Casimir inequalities for the spin-(2, ½) Heisenberg ladder with unequal legs

Each cell n ∈ ℤ has spins aₙ and bₙ of lengths 2 and ½ (ħ = 1), and

H = Σₙ [2 aₙ·aₙ₊₁ + 3 bₙ·bₙ₊₁ + aₙ·bₙ].

Bound the ground-state energy per cell, e, in exact rationals by adding angular momenta.

Bounds and percentage ranges are rounded outwards (lower ends down, upper ends up), but a fraction's decimal after ≈ is rounded to the nearest. The gap and percentages come from the printed bounds.

Averaged over n, let x = ⟨aₙ·aₙ₊₁⟩, y = ⟨bₙ·bₙ₊₁⟩ and z = ⟨aₙ·bₙ⟩, so that e = 2x + 3y + z. A block here is two groups of spins, with one coupling inside each and one between them. The pairs in a group of total length A add up to [A(A + 1) − Σs(s + 1)]/2, and groups of lengths A ≥ B have a scalar product in [−B(A + 1), AB]. A block's lowest level is a linear inequality on the means, and a linear program combines these.

Single bonds give x ≥ −6, y ≥ −3/4 and z ≥ −3/2, so e ≥ −12 − 9/4 − 3/2 = −63/4 = −15.75.

Blocks of three spins:
- a₂·(a₁ + a₃) ≥ −2×(4 + 1), so x ≥ −5 (the last optimum had −6).
- b₂·(b₁ + b₃) ≥ −½×(1 + 1), so y ≥ −1/2 (was −3/4).
- b₂·(b₁ + a₂) ≥ −½×(5/2 + 1), so y + z ≥ −7/4 (was −9/4).
Then e = 2x + 2y + (y + z) ≥ −10 − 1 − 7/4 = −51/4 = −12.75. An optimal point is x = −5, y = −1/2, z = −5/4.

Blocks of four spins:
- b₂·(b₁ + a₂ + b₃) ≥ −½×(3 + 1), so 2y + z ≥ −2 (was −9/4).
Then e = 2x + y + (2y + z) ≥ −10 − 1/2 − 2 = −25/2 = −12.5. An optimal point is x = −5, y = −1/2, z = −1. Such blocks of five or six gain nothing in x, y and z alone.

All two-group blocks of up to six among seven consecutive spins (ordered a₁, b₁, a₂, …), with 10 unknowns, stay at −25/2.

From above, take products of blocks in which two groups at full length are coupled to their least total spin. The projection theorem gives the moments, and a bond between blocks has their product. Periods of 1, 2, 3 and 4 cells were searched.
- Single spins, repeated every two cells: point a₁, b₂ up and b₁, a₂ down. Then x = −4, y = −1/4 and z = −1, so e ≤ −39/4 = −9.75.
- Pairs: nothing lower was found.
- Up to five spins, repeated every four cells: couple a₁ + b₂ + a₃ (spin 9/2) with a₂ to total spin 5/2, pointing up, so that, for example, ⟨a₂·b₂⟩ = −11/9, ⟨a₁·a₂⟩ = −44/9, ⟨bᶻ₂⟩ = 55/126, ⟨aᶻ₁⟩ = 110/63 and ⟨aᶻ₂⟩ = −10/7; couple b₃ + a₄ + b₅ (spin 3) with b₄ to total spin 5/2, pointing down, so that, for example, ⟨a₄·b₄⟩ = −4/3, ⟨b₃·b₄⟩ = −1/3, ⟨aᶻ₄⟩ = −40/21, ⟨bᶻ₃⟩ = −10/21 and ⟨bᶻ₄⟩ = 5/14. Then x = (−2×44/9 − 2×4400/1323)/4 = −5434/1323, y = (−2×275/1323 − 2×1/3)/4 = −358/1323 and z = (−2×1100/1323 − 11/9 − 4/3)/4 = −5581/5292, so e ≤ −17783/1764 ≈ −10.0811.

Numerically, locally translation-invariant density matrices on 7 spins certify e ≥ −12.064 (0.6 s for the best cluster tried), and a matrix-product state of bond dimension 32 certifies e ≤ −11.569 (1 s). The gap between the rational bounds −25/2 and −17783/1764 is 2.42, about 21% of |e| ≈ 11.569. By the numerical bounds, the rational lower bound's own error is 18 to 39% of that gap.

The matrix-product state has x = −4.7021, y = −0.3916 and z = −0.9907 (uncertified). Its excess over −25/2, which includes its own error, is the sum of each inequality's slack times its multiplier:

inequality | slack | multiplier | product
x ≥ −5 | 0.2979 | 2 | 0.5958
y ≥ −1/2 | 0.1084 | 1 | 0.1084
2y + z ≥ −2 | 0.2261 | 1 | 0.2261

These products, from the rounded means, add up to 0.9303.

With coupling J on the z bonds, e = 2x + 3y + Jz. Other blocks then matter too:
- a₂·(a₁ + b₂ + a₃) ≥ −2×(9/2 + 1), so 2x + z ≥ −11.

J | optimal x, y, z | e ≥
0 to 5/2 | −5, −1/2, −1 | −23/2 − J
5/2 to 12 | −19/4, −1/4, −3/2 | −41/4 − (3/2)J